Young-diagram inequalities for an SU(3) strip with three sites, three triangles and one square per cell

For each n ∈ ℤ, the sites aₙ, bₙ and cₙ have three states (colours), P swaps two sites, and

H = Σₙ [3 [P(aₙ, bₙ) + P(bₙ, cₙ₊₁) + P(cₙ, aₙ₊₂)] + 2 [P(aₙ, cₙ) + P(cₙ, bₙ₊₁) + P(aₙ, bₙ₊₁) + P(bₙ, aₙ₊₁)]].

Bound the ground-state energy per cell, e, in exact rationals.

Bounds are rounded outwards (lower ones down, upper ones up), but values after ≈ are rounded to the nearest. The gap and percentages come from the printed bounds.

Averaged over n, let x = ⟨P(aₙ, bₙ)⟩, y = ⟨P(aₙ, cₙ) + P(cₙ, bₙ₊₁)⟩/2, z = ⟨P(aₙ, bₙ₊₁)⟩, u = ⟨P(bₙ, aₙ₊₁)⟩ and v = ⟨P(bₙ, cₙ₊₁) + P(cₙ, aₙ₊₂)⟩/2, so that e = 3x + 4y + 2z + 2u + 6v. A block here is two groups of sites, with one coupling inside each and one between them. The sum P(A) of all swaps in a group equals Σ(column − row) over the boxes of its Young diagram, which has at most three rows and is written by row lengths. The swaps across are P(A; B) = P(A ∪ B) − P(A) − P(B), and α⊗β → γ gives the diagrams of A, B and A ∪ B. A block's lowest level, averaged over its images under the lattice's symmetries, is a linear inequality on the means, and a linear program combines these.

Single bonds give x ≥ −1, y ≥ −1, z ≥ −1, u ≥ −1 and v ≥ −1, so e ≥ −3 − 4 − 2 − 2 − 6 = −17. Such blocks of three gain nothing in x, y, z, u and v alone.

Blocks of four sites:
- P(a₁, a₂; b₁, b₂) is least for [11]⊗[2] → [211], at −2 + 1 − 1 = −2, tied with [2]⊗[11] → [211] and [2]⊗[2] → [22], so 2x + z + u ≥ −2 (the last optimum had −4).
- P(a₁, a₃; c₁, b₂) is least for [11]⊗[2] → [211], at −2 + 1 − 1 = −2, tied with [2]⊗[11] → [211] and [2]⊗[2] → [22], so y + z + u + v ≥ −2 (was −4).
- P(c₁, c₃; b₂, a₃) is least for [11]⊗[2] → [211], at −2 + 1 − 1 = −2, tied with [2]⊗[11] → [211] and [2]⊗[2] → [22], so y + v ≥ −1 (was −2).
Then e = (3/2)(2x + z + u) + (1/2)(y + z + u + v) + (7/2)(y + v) + 2v ≥ −3 − 1 − 7/2 − 2 = −19/2 = −9.5. An optimal point is x = −1/2, y = 0, z = −1/2, u = −1/2, v = −1.

Blocks of five sites:
- P(a₁, a₂, a₃, c₃; b₂) is least for [22]⊗[1] → [221], at −2 − 0 = −2, tied with [31]⊗[1] → [311], so x + z + u + v ≥ −2 (was −5/2).
Then e = (2x + z + u) + (x + z + u + v) + 4(y + v) + v ≥ −2 − 2 − 4 − 1 = −9. An optimal point is x = −1, y = 0, z = 0, u = 0, v = −1. Such blocks of six gain nothing in x, y, z, u and v alone.

All two-group blocks of up to six among nine consecutive sites (ordered a₁, b₁, c₁, a₂, …), with 16 unknowns, stay at −9.

From above, take products of antisymmetrized blocks. A swap is −1 inside one, and between blocks its mean is the chance of equal colours. Periods of 1, 2, 3 and 4 cells were searched.
- Single sites, repeated every cell: give colour 1 to a₁, colour 2 to b₁ and colour 3 to c₁. Then x = 0, y = 0, z = 0, u = 0 and v = 0, so e ≤ 0.
- Pairs, repeated every cell: antisymmetrize b₁c₂ in colours {1, 2}; give colour 3 to a₁. Then x = 0, y = (0 + 1/2)/2 = 1/4, z = 0, u = 0 and v = (−1 + 0)/2 = −1/2, so e ≤ −2.
- Up to three sites, repeated every cell: antisymmetrize b₁a₂c₂ in a singlet. Then x = 1/3, y = (−1 + 1/3)/2 = −1/3, z = 1/3, u = −1 and v = (−1 + 1/3)/2 = −1/3, so e ≤ −11/3 ≈ −3.6667.

Numerically, weighted clusters of 9 sites certify e ≥ −7.683 (2 s for the best cluster tried), and a matrix-product state of bond dimension 32 certifies e ≤ −5.191 (6 s). The gap between the rational bounds −9 and −11/3 is 5.33, about 49% of the best upper bound's depth below the infinite-temperature energy of 17/3.

The matrix-product state has x = −0.378, y = −0.189, z = −0.022, u = −0.283 and v = −0.448 (uncertified).

With coupling J on the x and v bonds, e = Jx + 4y + 2z + 2u + 2Jv. Other blocks then matter too:
- P(a₁, c₁, a₃; b₂) is least for [21]⊗[1] → [211], at −2 − 0 = −2, so y + z + u ≥ −2.
- P(a₁, c₁, a₂, a₃; b₂) is least for [22]⊗[1] → [221], at −2 − 0 = −2, tied with [31]⊗[1] → [311], so x + y + z + u ≥ −2.
- P(a₁, c₁, a₂, a₃, c₃; b₂) is least for [32]⊗[1] → [321], at 0 − 2 = −2, tied with [41]⊗[1] → [411], so x + y + z + u + v ≥ −2.

J | optimal x, y, z, u, v | e ≥
0 to 2 | 0, −1, −1, 0, 0 | −6
2 to 8 | −1, 0, 0, 0, −1 | −3J